A one-dimensional cluster A₃BC with contact forces

The real line holds three bosons A of mass 1, one particle B of mass 1 and one particle C of mass 4. H = Σpᵢ²/2mᵢ + Σgᵢⱼδ(xᵢ − xⱼ) over ten pairs (ħ = 1), where g(AA) = 0, g(AB) = −4, g(AC) = −1 and g(BC) = 1. Is A₃BC stable, and where is the bottom E of its spectrum?

Decimal bounds, including those on the margin of stability, are rounded outwards (lower ones down, upper ones up). Percentages come from the printed bounds.

A pair of reduced mass μ has the cusp exp(−κ|x|), with κ = −μg: κ(AA) = 0 × 1/2 = 0, κ(AB) = 4 × 1/2 = 2, κ(AC) = 1 × 4/5 = 4/5 and κ(BC) = −1 × 4/5 = −4/5. So AB is bound at −½ × 2 × 4 = −4 and AC is bound at −½ × 4/5 × 1 = −2/5.

Hall–Post: the internal kinetic energy is the sum of the pairs' relative ones with weights (mᵢ + mⱼ)/8, and each weight divides that pair's energy. Dropping the BC repulsion leaves E ≥ −3 × 4/(1/4) − 3 × (2/5)/(5/8) = −1248/25 = −49.9200.

Barta: E is at least the least Hψ/ψ of any positive ψ. The product ψ of the ten cusps cancels every δ, and decays in each gap at the rate a = Σκ of the pairs spanning it. With vᵢ = −∂ᵢ ln ψ/mᵢ, the ten orderings up to reflection have
ordering | a | v | Hψ/ψ = −Σ½mv² | probability, rounded to sum to 1
AAABC | 14/5, 28/5, 42/5, 8/5 | −14/5, −14/5, −14/5, 34/5, 2/5 | −176/5 | 0.0555
AAACB | 14/5, 28/5, 42/5, 26/5 | −14/5, −14/5, −14/5, 4/5, 26/5 | −664/25 | 0.0171
AABAC | 14/5, 28/5, 14/5, 8/5 | −14/5, −14/5, 14/5, 6/5, 2/5 | −64/5 | 0.1665
AABCA | 14/5, 28/5, 14/5, 14/5 | −14/5, −14/5, 14/5, 0, 14/5 | −392/25 | 0.0951
AACAB | 14/5, 28/5, 4, 26/5 | −14/5, −14/5, 2/5, −6/5, 26/5 | −112/5 | 0.0358
AACBA | 14/5, 28/5, 4, 14/5 | −14/5, −14/5, 2/5, 6/5, 14/5 | −64/5 | 0.0666
ABAAC | 14/5, 4, 14/5, 8/5 | −14/5, −6/5, 6/5, 6/5, 2/5 | −32/5 | 0.2330
ABACA | 14/5, 4, 14/5, 14/5 | −14/5, −6/5, 6/5, 0, 14/5 | −232/25 | 0.1332
ACAAB | 14/5, 14/5, 4, 26/5 | −14/5, 0, −6/5, −6/5, 26/5 | −472/25 | 0.0717
BAAAC | 26/5, 4, 14/5, 8/5 | −26/5, 6/5, 6/5, 6/5, 2/5 | −16 | 0.1255
The least value, in AAABC, proves E ≥ −176/5 = −35.2000. The probabilities go as 1/Πa, and averaging with their unrounded values gives E ≤ −70588/5125 ≤ −13.7732.

The v need not be a gradient. Squaring ∂ᵢ + mᵢvᵢ proves E ≥ −max Σ½mv² whenever the separation speeds of two neighbours, before and after their exchange, add up to at least −2g: 0 for AA, 8 for AB, 2 for AC and −2 for BC. The optimum rounds to this, with v reversed and negated in mirror images.
ordering | v | Σ½mv²
AAABC | −1.79, −1.79, −1.79, 4.57, 0.2 | 15.3286
AAACB | −2.33, −2.33, −2.33, 0.93, 3.3 | 15.31815
AABAC | −3.28, −3.28, 0.74, 2.38, 0.86 | 15.3436
AABCA | −2.61, −2.61, 2.34, −0.13, 3.39 | 15.32975
AACAB | −2.31, −2.31, 0.31, −0.95, 4.33 | 15.354
AACBA | −2.9, −2.9, 0.36, 0.83, 3.55 | 15.3149
ABAAC | −4.17, −2.26, 1.72, 1.72, 0.75 | 15.33165
ABACA | −3.97, −1.57, 1.48, 0.22, 3.19 | 15.39295
ACAAB | −2.5, −0.18, −0.8, −0.8, 4.8 | 15.3498
BAAAC | −5.17, 0.92, 0.92, 0.92, 0.6 | 15.35405
In AAABC, for instance, AA has 2 × 0 = 0, AB has 6.36 + 1.64 = 8 with AABAC and BC has −4.37 + 2.37 = −2 with AAACB. Hence E ≥ −15.39295.

For an upper bound, let the rate in a gap depend freely on the two groups that it separates: a = 3.1 for A–A₂BC, 5.1 for B–A₃C, 2.4 for C–A₃B, 5.7 for A₂–ABC, 4.8 for AB–A₂C, 3.8 for AC–A₂B and 7.5 for BC–A₃.
ordering | probability | v | Σ½mv² | contacts Σga
AAABC | 0.0735 | −3.1, −2.6, −1.8, 5.1, 0.6 | 23.53 | −30 + 2.4 = −27.6
AAACB | 0.0346 | −3.1, −2.6, −1.8, 0.6, 5.1 | 23.53 | −7.5 + 5.1 = −2.4
AABAC | 0.1451 | −3.1, −2.6, 1.9, 1.4, 0.6 | 11.69 | −22.8 − 15.2 − 2.4 = −40.4
AABCA | 0.1123 | −3.1, −2.6, 1.9, 0.175, 3.1 | 14.86 | −22.8 + 3.8 − 3.1 = −22.1
AACAB | 0.0541 | −3.1, −2.6, 0.225, −0.3, 5.1 | 21.34 | −5.7 − 4.8 − 20.4 = −30.9
AACBA | 0.0889 | −3.1, −2.6, 0.225, 1.7, 3.1 | 14.54 | −5.7 + 4.8 − 12.4 = −13.3
ABAAC | 0.1723 | −3.1, −1.7, 1, 1.4, 0.6 | 8.450 | −12.4 − 19.2 − 2.4 = −34
ABACA | 0.1334 | −3.1, −1.7, 1, 0.175, 3.1 | 11.62 | −12.4 − 19.2 − 3.8 − 3.1 = −38.5
ACAAB | 0.0811 | −3.1, −0.175, −1, −0.3, 5.1 | 18.42 | −3.1 − 3.8 − 20.4 = −27.3
BAAAC | 0.1047 | −5.1, 0.3, 1, 1.4, 0.6 | 15.25 | −20.4 − 2.4 = −22.8
The unrounded entries give E ≤ −14.4536, and sums of 3, 8 and 24 such functions, with identical particles told apart and then symmetrized, give −14.5308, −14.6691 and −14.7400 (2.3 s).

Against E ≤ −14.7400, relative gaps are 239% for Hall–Post, 139% for Barta and 4.1% for the unrounded v, whose bound is −15.3434 (10 ms). Dropping the BC repulsion lowers that to −16.619. Uncertified, the optimum's multipliers (and the trial state) give probability 0.125 (0.154) to ABAAC, 0.122 (0.146) to AABAC and 0.117 (0.130) to ABACA, the trial state's three likeliest orderings, while ⟨δ⟩ is 1.27 (1.36) for AA, 2.29 (2.21) for AB, 1.37 (1.38) for AC and 0.93 (1.14) for BC.

The same bound on the fragments gives thresholds of at least −13.5000 for C + A₃B, at least −9.4370 for A + A₂BC, at least −8.9744 for AC + A₂B, at least −4.8082 for AB + A₂C, at least −4.2014 for A₂ + ABC, at least −1.2227 for B + A₃C and 0 for BC + A₃. So A₃BC is stable, by at least 1.2400, or about 8.4% of |E|.